TM gap above band 6 of a square photonic crystal of round rods, with plane group p4gm

Light in the plane of an infinite crystal obeys −∇²E = (2πν)² εE, for the field perpendicular to the plane, where ν is 1 over the vacuum wavelength. The cell is spanned by perpendicular vectors of length 1. With centres in fractional coordinates, ε = 16 in discs of radius 0.09 centred at (0, 0) and (1/2, 1/2); ε = 16 in discs of radius 0.06 centred at (0.15, 0.35), (0.35, 0.85), (0.65, 0.15) and (0.85, 0.65); and ε = 1 elsewhere. Bound max ν₆(k) and min ν₇(k) over the Brillouin zone.

Bounds, including that on |k|, are rounded outwards (lower ones down, upper ones up). So are the percentages that bound gap/midgap, which come from the printed bounds on ν.

Wave vectors are listed in the reciprocal basis, so exp(2πi G·r) is periodic for integers G = (h, j), and |G|² = h² + j². The discs fill f = 2×π×0.09² ≈ 0.05089 and 4×π×0.06² ≈ 0.04524 of the cell. So ε has mean 2.442 and Fourier coefficients 15 × Σ f F S, where F = 2J₁(x)/x at x = 2π|G| × radius, and S is the mean of exp(−2πi G·r) over the centres. These are the first few, with each entry calculated from unrounded values:

G | G² | x | F | S | coefficient
(1, 0) | 1 | 0.57, 0.38 | 0.961, 0.982 | 0, 0 | 0
(1, 1) | 2 | 0.80, 0.53 | 0.922, 0.965 | 1, −0.345 | 0.478
(2, 0) | 4 | 1.13, 0.75 | 0.848, 0.931 | 1, −0.309 | 0.453
(2, 1) | 5 | 1.26, 0.84 | 0.813, 0.914 | 0, −0.769 | −0.477
(2, 2) | 8 | 1.60, 1.07 | 0.713, 0.864 | 1, 0.095 | 0.600
(3, 0) | 9 | 1.70, 1.13 | 0.681, 0.848 | 0, 0 | 0
(3, 1) | 10 | 1.79, 1.19 | 0.650, 0.833 | 1, 0.559 | 0.812

Write [g] for a function's matrix in the kept plane waves. Ritz's method, with [ε], gives upper bounds. By Cauchy–Schwarz, multiplication by a positive g is at least the operator that is [1/g]⁻¹ on those waves and 0 on the rest. Apply that to g = c − ε, with a constant c > 16. The omitted waves then decouple and see ε = c. So replacing [ε] by c − [1/g]⁻¹ gives lower bounds, so long as each omitted wave has |k + G|² ≥ cν².

Symmetry and time reversal leave 1/8 of the zone, a triangle with corners Γ = (0, 0), X = (1/2, 0) and M = (1/2, 1/2). There |k| ≤ 0.708, so c = (least omitted |G| − 0.708)²/1.09², rounded down, serves up to ν = 1.09. Where a coarse search puts the edges:

waves | next G² | c | ν₆ at M | ν₇ at Γ | time
13 | 5 | 1.96 | ≤ 0.864, no lower bound | ≤ 1.163, no lower bound | 4 ms
45 | 16 | 9.12 | ≤ 0.702, no lower bound | ≤ 1.085, no lower bound | 7 ms
137 | 45 | 30.3 | [0.632, 0.666] | [0.930, 0.994] | 43 ms
349 | 113 | 82.8 | [0.6558, 0.6618] | [0.9684, 0.9778] | 0.3 s

With 349 waves, the symmetry points and corners have:

k | vacuum ν² | ν₆ | ν₇
Γ | 0, 1 (×4), 2 (×4) | [0.596, 0.602] | [0.968, 0.978]
X | 1/4 (×2), 5/4 (×4), 9/4 (×2) | [0.630, 0.637] | [0.985, 0.996]
M | 1/2 (×4), 5/2 (×8) | [0.655, 0.662] | [0.999, 1.009]

The quadratic form is convex in k. So on a triangle, the top Ritz value in the centre's six lowest states is greatest at a corner, and bounds ν₆ from above. Five triangles give ν₆ ≤ 0.668:

corners | its ν there
Γ, (1/4, 0), (1/4, 1/4) | 0.621, 0.643, 0.663
(1/4, 0), X, (1/4, 1/4) | 0.643, 0.651, 0.663
(1/4, 1/4), X, (1/2, 1/4) | 0.663, 0.650, 0.658
(1/4, 1/4), (1/2, 1/4), (3/8, 3/8) | 0.656, 0.659, 0.662
(3/8, 3/8), (1/2, 1/4), M | 0.662, 0.658, 0.668

For ν₇, take the lower-bound form, replace it by its tangent in k at the centre, and add a large penalty, of rank six, on its own six lowest states there. The least eigenvalue is then at most ν₇², and concave in k, so it's least at a corner. Five triangles give ν₇ ≥ 0.962:

corners | its ν there
Γ, (1/4, 0), (1/8, 1/8) | 0.962, 0.970, 0.969
(1/8, 1/8), (1/4, 0), (1/4, 1/4) | 0.969, 0.969, 0.975
(1/4, 0), X, (1/4, 1/4) | 0.970, 0.975, 0.973
(1/4, 1/4), X, (1/2, 1/4) | 0.973, 0.973, 0.989
(1/4, 1/4), (1/2, 1/4), M | 0.972, 0.990, 0.993

Now bisect the worst cell repeatedly, each half keeping its parent's bound if that is better.

triangles | max ν₆ ≤ | min ν₇ ≥ | gap/midgap ≥ | time
1 + 1 | 0.711 | 0.917 | 25.3% | 0.1 s
5 + 5 | 0.668 | 0.962 | 36.0% | 0.6 s
20 + 20 | 0.662 | 0.968 | 37.5% | 2.6 s

So 0.662 < ν < 0.968 has no TM mode. Conversely ν₆ ≥ 0.6558 at M and ν₇ ≤ 0.9778 at Γ, which encloses both edges and limits the ratio to 39.5%. Before rounding, the cutoff's uncertainty in those two levels makes up nearly all of the enclosures' combined width. Those two Ritz states hold 89% and 72% of their electric energy where ε = 16.

With 145 waves and other sizes:

radius | max ν₆ | min ν₇
0.075, 0.045 | [0.691, 0.783] | [1.012, 1.137]
0.085, 0.055 | [0.637, 0.699] | [0.934, 1.038]
0.095, 0.065 | [0.590, 0.636] | [0.860, 0.944]
0.105, 0.075 | [0.550, 0.587] | [0.791, 0.863]

Raising ε anywhere lowers every frequency, so 0.783 < ν < 0.791 stays free of TM modes even if each radius errs independently by up to 0.015.